Quantum Max Cut on a graph with 8 vertices and 18 edges, with weights

On 8 qubits, hᵢⱼ = (1 − SWAPᵢⱼ)/2 projects on a singlet. Bound the top eigenvalue λ of Σ w hᵢⱼ over the 18 edges:
w = 2 on 1–2, 1–4, 2–3, 3–4
w = 1 on 1–7, 1–8, 2–6, 2–7, 3–5, 3–6, 4–5, 4–8, 5–6, 5–7, 5–8, 6–7, 6–8, 7–8

Bounds are rounded outwards (lower ones down, upper ones up). Percentages come from the printed bounds, and the share of λ that the matching achieves is rounded down.

Any state's score bounds λ from below. A maximum cut, {1,3,7,8} | {2,4,5,6}, misses 1–7, 1–8, 2–6, 4–5, 5–6, 7–8, and scores 16/2 as a product state. Singlets on the matching 1–4, 2–3, 5–7, 6–8 leave 1/4 on the other edges, and score 6 + 16/4 = 10.

From above, a star of d edges has Σh ≤ (d+1)/2, so the positive parts of 2⟨h⟩ − 1 form a fractional matching. Its dual, yᵢ + yⱼ ≥ w with y = 3/2 on {1,3} and 1/2 on {2,4…8}, gives λ ≤ (22 + 6)/2 = 14.

Squares of Hermitian operators are nonnegative, and expand by h² = h and {hᵢⱼ, hᵢₖ} = (hᵢⱼ + hᵢₖ − hⱼₖ)/2. Images are under the 8 symmetries generated by (2 4)(5 6)(7 8) and (1 2 3 4)(5 8 7 6).
  (7 − 4(h₁₂ + h₁₄) − 2(h₁₇ + h₁₈))² = 49 − 24(h₁₂ + h₁₄) − 14(h₁₇ + h₁₈) − 8h₂₄ − 4(h₂₇ + h₂₈ + h₄₇ + h₄₈) − 2h₇₈, weight 8, 4 images
  (6 − (h₁₇ + h₂₇) − 4h₅₇ − 3(h₆₇ + h₇₈))² = 36 − 5.5(h₁₇ + h₂₇) − 16h₅₇ − 13.5(h₆₇ + h₇₈) − 0.5h₁₂ − 2(h₁₅ + h₂₅) − 1.5(h₁₆ + h₁₈ + h₂₆ + h₂₈) − 6(h₅₆ + h₅₈) − 4.5h₆₈, weight 5, 4 images
  (3 − 2(h₁₂ + h₁₇ + h₂₇))² = 9 − 6(h₁₂ + h₁₇ + h₂₇), weight 5, 4 images
The weighted sum is ≥ 0, with constant 4×8×49 + 4×5×36 + 4×5×9 = 2468. Dropping non-edges, each coefficient of −h should reach 209w:
  1–2, 1–4, 2–3, 3–4: 2×8×24 + 5×0.5 + 5×6 = 416.5, short by 1.5 each
  8 edges like 1–7: 8×14 + 8×4 + 5×5.5 + 5×1.5 + 5×6 = 209
  5–6, 5–8, 6–7, 7–8: 8×2 + 2×5×6 + 2×5×13.5 = 211
  5–7, 6–8: 2×5×16 + 2×5×4.5 = 205, short by 4 each
Since h ≤ 1, λ ≤ (2468 + 14)/209 < 11.8756.

Diagonalization certifies 11.23606 ≤ λ ≤ 11.23607. Measured from the lower end, the stars are 25% off and these squares 5.7%. At level k of a hierarchy, a semidefinite program finds the best sum of squares of degree-k polynomials in Paulis or swaps:
  Pauli level 1 (6 moments): λ ≤ 13.7501, 22% off
  swap level 1 (41 moments): λ ≤ 11.2772, 0.37% off
  Pauli level 2 (41 moments): λ ≤ 11.2567, 0.18% off
  swap level 1 plus products of two edges (110 moments, 0.3 s): λ ≤ 11.23607, <0.001% off

Uncertified ⟨h⟩ at swap level 1 (in brackets, the top eigenstate), for one edge of each symmetry class: 0.72 (0.72) on 1–2, 0.32 (0.31) on 1–7, 0.30 (0.25) on 5–6, 0.88 (0.97) on 5–7.

Total spin 4 scores 0. For each lower total spin S, the top eigenvalue, and its bound from swap level 1 with ⟨hS²⟩ = S(S+1)⟨h⟩ imposed:
  S = 3, irrep [7,1], dimension 8 − 1 = 7: 5; bound 5.001
  S = 2, irrep [6,2], dimension 28 − 8 = 20: x/2 ≈ 8.139, where x⁴ − 44x³ + 700x² − 4768x + 11704 = 0; bound 8.271
  S = 1, irrep [5,3], dimension 56 − 28 = 28: 10.182; bound 10.303
  S = 0, irrep [4,4], dimension 70 − 56 = 14: x/2 ≈ 11.236, where x² − 36x + 304 = 0; bound 11.265
Only S = 0 has a bound reaching λ.

By the printed squares alone, the matching achieves 10/11.8756 ≥ 84.2% of λ.